Lowest level of a dodecomino with repulsive and attractive walls

· · · A ·
B C D E F
· G H I ·
J K · · ·
· L · · ·

In the union of these 12 unit squares, a particle has the energy ∫|∇ψ|² + ∮αψ², so that ∂ψ/∂n + αψ = 0 on the boundary. Here α = −2 along the bottom of L; and α = 0.5 on every other wall. Bound the lowest eigenvalue λ, in the continuum, and decide its sign. Also bound s = ∫ψ² over the wall with α = −2, for the normalized ground state.

Bounds are rounded outwards (lower ones down, upper ones up). Gaps and the bounds on s come from the printed numbers.

A constant ψ gives λ ≤ (0.5×21 − 2×1)/12 = 17/24. Along a straight run of squares, the energy per unit probability is at least the lowest level of an interval with the same length and end coefficients.

direction | runs | length | α at the ends | level ≥
along x | A, L | 1 | 0.5, 0.5 | 0.9219
along x | BCDEF | 5 | 0.5, 0.5 | 0.1386
along x | GHI | 3 | 0.5, 0.5 | 0.2644
along x | JK | 2 | 0.5, 0.5 | 0.4267
along y | AEI | 3 | 0.5, 0.5 | 0.2644
along y | B, F, J | 1 | 0.5, 0.5 | 0.9219
along y | CGKL | 4 | −2, 0.5 | −4.0001
along y | DH | 2 | 0.5, 0.5 | 0.4267

No square's two runs are cheaper than C's, so slicing gives λ ≥ −3.8615.

From above, try a piecewise bilinear ψ with these corner values:

 ·  ·  ·  0  0  ·
 0  0  0  0  0  0
 0  0  0  0  0  0
 0  0  0  0  0  ·
 0  1  2  ·  ·  ·
 · 16 16  ·  ·  ·

Summed over A to L, ∫|∇ψ|² = (0 + 0 + 0 + 0 + 0 + 0 + 0 + 0 + 0 + 4 + 16 + 1264)/6 = 214 and ∫ψ² = (0 + 0 + 0 + 0 + 0 + 0 + 0 + 0 + 0 + 4 + 28 + 3388)/36 = 95. The integral of ψ² is 256 where α = −2 and 190 where α = 0.5. So λ ≤ −203/95 ≤ −2.136.

Hersch's method gives each shared edge its own number p, and adds p∫ψ² over that edge to the energy on one side and −p∫ψ² on the other, which changes nothing in total. Each square then separates into intervals with these Robin coefficients at their ends (α at walls), and λ is at least the lowest square's level. The table gives each interval's two coefficients and its ground state, with rounded constants and coordinates measured within the square, and adds up the exact levels, each rounded down.

square | x ends: ground state | y ends: ground state | level ≥
A | (0.5, 0.5): cos(0.960x − 0.48) | (−1.95, 0.5): cosh(1.99(1−y) + 0.26) | 0.9219 − 3.9753 = −3.0534
B | (0.5, −1.95): cosh(1.99x + 0.26) | (0.5, 0.5): cos(0.960y − 0.48) | −3.9753 + 0.9219 = −3.0534
C | (1.95, 0.34): sin(1.26x + 0.57) | (−2.12, 0.5): cosh(2.16(1−y) + 0.24) | 1.5887 − 4.6473 = −3.0586
D | (−0.34, 1.89): sin(0.768(1−x) + 0.39) | (−1.86, 0.5): cosh(1.91(1−y) + 0.27) | 0.5899 − 3.6423 = −3.0524
E | (−1.89, 1.95): sinh(1.89(1−x) + 2.1) | (−0.38, 1.95): sin(0.733(1−y) + 0.36) | −3.5669 + 0.5372 = −3.0297
F | (−1.95, 0.5): cosh(1.99(1−x) + 0.26) | (0.5, 0.5): cos(0.960y − 0.48) | −3.9753 + 0.9219 = −3.0534
G | (0.5, 2.18): sin(1.36(1−x) + 0.56) | (−2.21, 2.12): cosh(2.21(1−y) + 1.9) | 1.8588 − 4.8891 = −3.0303
H | (−2.18, 1.92): cosh(2.18(1−x) + 1.4) | (0.5, 1.86): cos(1.32y − 0.36) | −4.7680 + 1.7353 = −3.0327
I | (−1.92, 0.5): cosh(1.97(1−x) + 0.26) | (0.5, 0.38): cos(0.904y − 0.51) | −3.8626 + 0.8163 = −3.0463
J | (0.5, −1.95): cosh(1.99x + 0.26) | (0.5, 0.5): cos(0.960y − 0.48) | −3.9753 + 0.9219 = −3.0534
K | (1.95, 0.5): cos(1.33x − 0.97) | (−2.19, 2.21): sinh(2.19(1−y) + 2.7) | 1.7719 − 4.7950 = −3.0231
L | (0.5, 0.5): cos(0.960x − 0.48) | (−2, 2.19): sinh(2.00(1−y) + 1.5) | 0.9219 − 3.9864 = −3.0645

Hence λ ≥ −3.0645, set by L. Subdividing tightens this. Each row below uses the optimal p on its grid for the lower bound, and Rayleigh–Ritz with piecewise biquadratic functions for the upper one. The best trial state's kinetic energy is 4.16. Graded parts grow as 1:3:5:… from both ends.

parts per side | numbers p | functions | lower | upper | gap/kinetic energy | time
1 | 13 | 71 | −3.0638 | −2.9897 | 1.8% | 7 ms
2 equal | 74 | 237 | −3.0603 | −3.0494 | 0.26% | 20 ms
4 graded | 340 | 857 | −3.0575 | −3.0548 | 0.065% | 30 ms
8 graded | 1448 | 3249 | −3.05649 | −3.05599 | 0.012% | 90 ms
16 graded | 5968 | 12641 | −3.05622 | −3.05610 | 0.0029% | 0.4 s

The attraction pulls λ below zero, which the bilinear trial state is the first to prove.

If α = −2 is changed to β, the old ground state shows that the new level is at most −3.05610 + (β + 2)s.

β | lower | upper | hence
−3 | −8.0734 | −8.0732 | s ≤ 5.02
−2.2 | −3.9018 | −3.9015 | s ≤ 4.23
−1.8 | −2.2896 | −2.2893 | s ≥ 3.83
−1 | −0.02280 | −0.02242 | s ≥ 3.03

The best biquadratic trial state has s = 4.03.